Bottom of the lowest band, from local energies, in an oblique lattice with plane group p1

A particle in the infinite continuum has H = −∇² + V, where

V = −C₁ + 1.5 C₂ − 0.8 C₃
C₁ = cos x
C₂ = sin y
C₃ = cos(x + y)

The coordinates are the phases bᵢ·r of the cell's reciprocal basis, so ∇² = ∂x² + 0.5∂x∂y + 1.5∂y², with energies in units of ħ²b₁²/2m. Reciprocal vectors G = (h, j) have integer entries, and |G|² = h² + 0.5hj + 1.5j². Bound the least energy E₀, which is measured from V's mean.

Bounds are rounded outwards (lower ones down, upper ones up). Percentages come from the printed numbers.

Term by term V ≥ −(1×1 + 1.5×1 + 0.8×1) = −3.3, and subdividing the cell proves V ≥ v = −2.89. To improve on E₀ ≥ −2.89, write H = (∇ + ∇S)†·(∇ + ∇S) + ε, with S real and periodic. Here ε = V + ∇²S − |∇S|² is the local energy of exp(−S). The first term is nonnegative and annihilates exp(−S), so min ε ≤ E₀ ≤ max ε (Barta).

Build S from C₁, C₂ and C₃. Each symmetrized wave C below has −∇²C = tC, so its coefficient in ∇Cᵢ·∇Cⱼ is that in CᵢCⱼ times (tᵢ + tⱼ − t)/2.

wave | t | size at most
C₁ | 1 | 1
C₂ | 1.5 | 1
C₃ | 3 | 1
C₄ = sin x | 1 | 1
C₅ = cos y | 1.5 | 1
C₆ = sin(x − y) | 2 | 1
C₇ = sin(x + y) | 3 | 1
C₈ = cos 2x | 4 | 1
C₉ = cos 2y | 6 | 1
C₁₀ = cos(2x + y) | 6.5 | 1
C₁₁ = sin(x + 2y) | 8 | 1
C₁₂ = cos(2x + 2y) | 12 | 1

C₁² = 1/2 + (1/2) C₈, so |∇C₁|² = 1/2 − (1/2) C₈
C₁C₂ = −(1/2) C₆ + (1/2) C₇, so ∇C₁·∇C₂ = −(1/8) C₆ − (1/8) C₇
C₁C₃ = (1/2) C₅ + (1/2) C₁₀, so ∇C₁·∇C₃ = (5/8) C₅ − (5/8) C₁₀
C₂² = 1/2 − (1/2) C₉, so |∇C₂|² = 3/4 + (3/4) C₉
C₂C₃ = −(1/2) C₄ + (1/2) C₁₁, so ∇C₂·∇C₃ = −(7/8) C₄ − (7/8) C₁₁
C₃² = 1/2 + (1/2) C₁₂, so |∇C₃|² = 3/2 − (3/2) C₁₂

For S = s₁C₁ + s₂C₂ + s₃C₃, ε has mean −0.5 s₁² − 0.75 s₂² − 1.5 s₃², and its terms include C₁ times −1 − s₁, C₂ times 1.5 − 1.5 s₂ and C₃ times −0.8 − 3 s₃.

The coefficients −1, 1 and −4/15 would make ∇²S cancel V. Tuned for a term-by-term estimate, S = −0.13 C₁ + 0.17 C₂ − 0.26 C₃ gives
ε = −0.131525 − 0.87 C₁ + 1.245 C₂ − 0.02 C₃ − 0.07735 C₄ − 0.04225 C₅ − 0.005525 C₆ − 0.005525 C₇ + 0.00845 C₈ − 0.021675 C₉ + 0.04225 C₁₀ − 0.07735 C₁₁ + 0.1014 C₁₂.
The waves add up to at most 2.517 in size, so E₀ ≥ −2.65.

Tuned for the true minimum, S = −0.4 C₁ + 0.44 C₂ − 0.19 C₃ gives
ε = −0.27935 − 0.6 C₁ + 0.84 C₂ − 0.23 C₃ − 0.1463 C₄ − 0.095 C₅ − 0.044 C₆ − 0.044 C₇ + 0.08 C₈ − 0.1452 C₉ + 0.095 C₁₀ − 0.1463 C₁₁ + 0.05415 C₁₂.
At (0, 3π/2), ε ≈ −1.55, and subdivision proves −1.57 ≤ ε ≤ 1.6 everywhere.

Since min ε is concave in S, it can be maximized numerically, and then proved by subdivision. The listed waves join S in order of their terms' sizes in the last ε above. The shortfall is measured from the upper end of −1.0768 ≤ E₀ ≤ −1.0767, which Ritz's method and a Schur complement give in 415 fully symmetric functions (the ground state is positive, so it has that symmetry).

waves in S | rounded coefficients of C₁, C₂, C₃ | E₀ ≥ | relative shortfall | time
C₁, C₂ and C₃ | −0.39, 0.45, −0.19 | −1.561 | 45% | 25 ms
+ C₄, C₁₁ | −0.43, 0.55, −0.20 | −1.449 | 35% | 30 ms
+ C₅, C₉, C₁₀ | −0.58, 0.68, −0.14 | −1.243 | 15% | 34 ms
+ C₆, C₇, C₈, C₁₂ | −0.57, 0.62, −0.21 | −1.209 | 12% | 59 ms
+ 12 more from the previous row's ε | −0.63, 0.68, −0.20 | −1.145 | 6.3% | 0.1 s
+ 24 more from the previous row's ε | −0.64, 0.69, −0.24 | −1.111 | 3.2% | 0.4 s

Add one wave to C₁, C₂ and C₃ and optimize again, for six of the nine others. C₄ with a rounded coefficient of −0.18 gives E₀ ≥ −1.453 (removing 22% of the shortfall), C₅ with −0.094 gives −1.503 (12%), C₈ with 0.047 gives −1.508 (11%), C₉ with −0.042 gives −1.500 (13%), C₁₀ with 0.029 gives −1.503 (12%) and C₁₁ with −0.033 gives −1.462 (20%).

Second-order perturbation theory gives −1²×(1/2)/1 − 1.5²×(1/2)/1.5 − 0.8²×(1/2)/3 ≈ −1.357, which is provably too low, by about 26% of |E₀|.